Bottom of the lowest band, from local energies, in a tetragonal lattice with space group P4₂mc

A particle in the infinite continuum has H = −∇² + V, where

V = −C₁ − 0.8 C₂ + 0.6 C₃
C₁ = cos x + cos y
C₂ = cos x cos z − cos y cos z
C₃ = sin 2z

The coordinates are the phases bᵢ·r of the cell's reciprocal basis, so ∇² = ∂x² + ∂y² + 0.75∂z², with energies in units of ħ²b₁²/2m. Reciprocal vectors G = (h, j, l) have integer entries, and |G|² = h² + j² + 0.75l². Bound the least energy E₀, which is measured from V's mean.

Bounds are rounded outwards (lower ones down, upper ones up). Percentages come from the printed numbers.

Term by term V ≥ −(1×2 + 0.8×2 + 0.6×1) = −4.2, and subdividing the cell proves V ≥ v = −2.61. To improve on E₀ ≥ −2.61, write H = (∇ + ∇S)†·(∇ + ∇S) + ε, with S real and periodic. Here ε = V + ∇²S − |∇S|² is the local energy of exp(−S). The first term is nonnegative and annihilates exp(−S), so min ε ≤ E₀ ≤ max ε (Barta).

Build S from C₁, C₂ and C₃. Each symmetrized wave C below has −∇²C = tC, so its coefficient in ∇Cᵢ·∇Cⱼ is that in CᵢCⱼ times (tᵢ + tⱼ − t)/2.

wave | t | size at most
C₁ | 1 | 2
C₂ | 1.75 | 2
C₃ | 3 | 1
C₄ = cos x sin z − cos y sin z | 1.75 | 2
C₅ = cos x cos y | 2 | 1
C₆ = cos 2z | 3 | 1
C₇ = cos 2x + cos 2y | 4 | 2
C₈ = cos x sin 2z + cos y sin 2z | 4 | 2
C₉ = cos 2x cos z − cos 2y cos z | 4.75 | 2
C₁₀ = cos x cos y cos 2z | 5 | 1
C₁₁ = cos 2x cos 2z + cos 2y cos 2z | 7 | 2
C₁₂ = cos x sin 3z − cos y sin 3z | 7.75 | 2
C₁₃ = cos 4z | 12 | 1

C₁² = 1 + 2 C₅ + (1/2) C₇, so |∇C₁|² = 1 − (1/2) C₇
C₁C₂ = (1/2) C₉, so ∇C₁·∇C₂ = −(1/2) C₉
C₁C₃ = C₈, so ∇C₁·∇C₃ = 0
C₂² = 1/2 − C₅ + (1/2) C₆ + (1/4) C₇ − C₁₀ + (1/4) C₁₁, so |∇C₂|² = 7/8 − (3/4) C₅ + (1/8) C₆ − (1/16) C₇ + (3/4) C₁₀ − (7/16) C₁₁
C₂C₃ = (1/2) C₄ + (1/2) C₁₂, so ∇C₂·∇C₃ = (3/4) C₄ − (3/4) C₁₂
C₃² = 1/2 − (1/2) C₁₃, so |∇C₃|² = 3/2 + (3/2) C₁₃

For S = s₁C₁ + s₂C₂ + s₃C₃, ε has mean −s₁² − 0.875 s₂² − 1.5 s₃², and its terms include C₁ times −1 − s₁, C₂ times −0.8 − 1.75 s₂ and C₃ times 0.6 − 3 s₃.

The coefficients −1, −16/35 and 0.2 would make ∇²S cancel V. Tuned for a term-by-term estimate, S = −0.39 C₁ − 0.22 C₂ + 0.2 C₃ gives
ε = −0.25445 − 0.61 C₁ − 0.415 C₂ + 0.066 C₄ + 0.0363 C₅ − 0.00605 C₆ + 0.079075 C₇ + 0.0858 C₉ − 0.0363 C₁₀ + 0.021175 C₁₁ − 0.066 C₁₂ − 0.06 C₁₃.
The waves add up to at most 2.8248 in size, so E₀ ≥ −3.080, which is no better than v.

Tuned for the true minimum, S = −0.54 C₁ − 0.23 C₂ + 0.17 C₃ gives
ε = −0.3812375 − 0.46 C₁ − 0.3975 C₂ + 0.09 C₃ + 0.05865 C₄ + 0.039675 C₅ − 0.0066125 C₆ + 0.14910625 C₇ + 0.1242 C₉ − 0.039675 C₁₀ + 0.02314375 C₁₁ − 0.05865 C₁₂ − 0.04335 C₁₃.
Subdivision proves −1.108 ≤ ε ≤ 1.02 everywhere.

Since min ε is concave in S, it can be maximized numerically, and then proved by subdivision. The listed waves join S in order of their terms' sizes in the last ε above. The shortfall is measured from the upper end of −0.8771 ≤ E₀ ≤ −0.8770, which Ritz's method and a Schur complement give in 641 fully symmetric functions (the ground state is positive, so it has that symmetry).

waves in S | rounded coefficients of C₁, C₂, C₃ | E₀ ≥ | relative shortfall | time
C₁, C₂ and C₃ | −0.53, −0.23, 0.17 | −1.107 | 26% | 0.1 s
+ C₇, C₉ | −0.62, −0.24, 0.17 | −1.046 | 19% | 0.2 s
+ C₄, C₁₁, C₁₂ | −0.69, −0.30, 0.18 | −0.993 | 13% | 0.2 s
+ C₅, C₆, C₈, C₁₀, C₁₃ | −0.69, −0.31, 0.19 | −0.932 | 6.3% | 1.8 s
+ 13 more from the previous row's ε | −0.75, −0.33, 0.20 | −0.901 | 2.7% | 0.9 s

The dual of the first row minimizes the energy over densities subject only to the uncertainty relation ⟨−∇²⟩ ≥ (1/4) ⟨C₁⟩²/⟨1 − (1/2) C₇⟩ and those for other mixtures of C₁, C₂ and C₃. These means are uncertified:

mean of | relaxed density | ground state
C₁ | 1.2 | 1.1
C₂ | 0.18 | 0.17
C₃ | −0.31 | −0.20
−∇² | 0.44 | 0.51

Second-order perturbation theory gives −1²×1/1 − 0.8²×(1/2)/1.75 − 0.6²×(1/2)/3 ≈ −1.243, which is provably too low, by about 42% of |E₀|.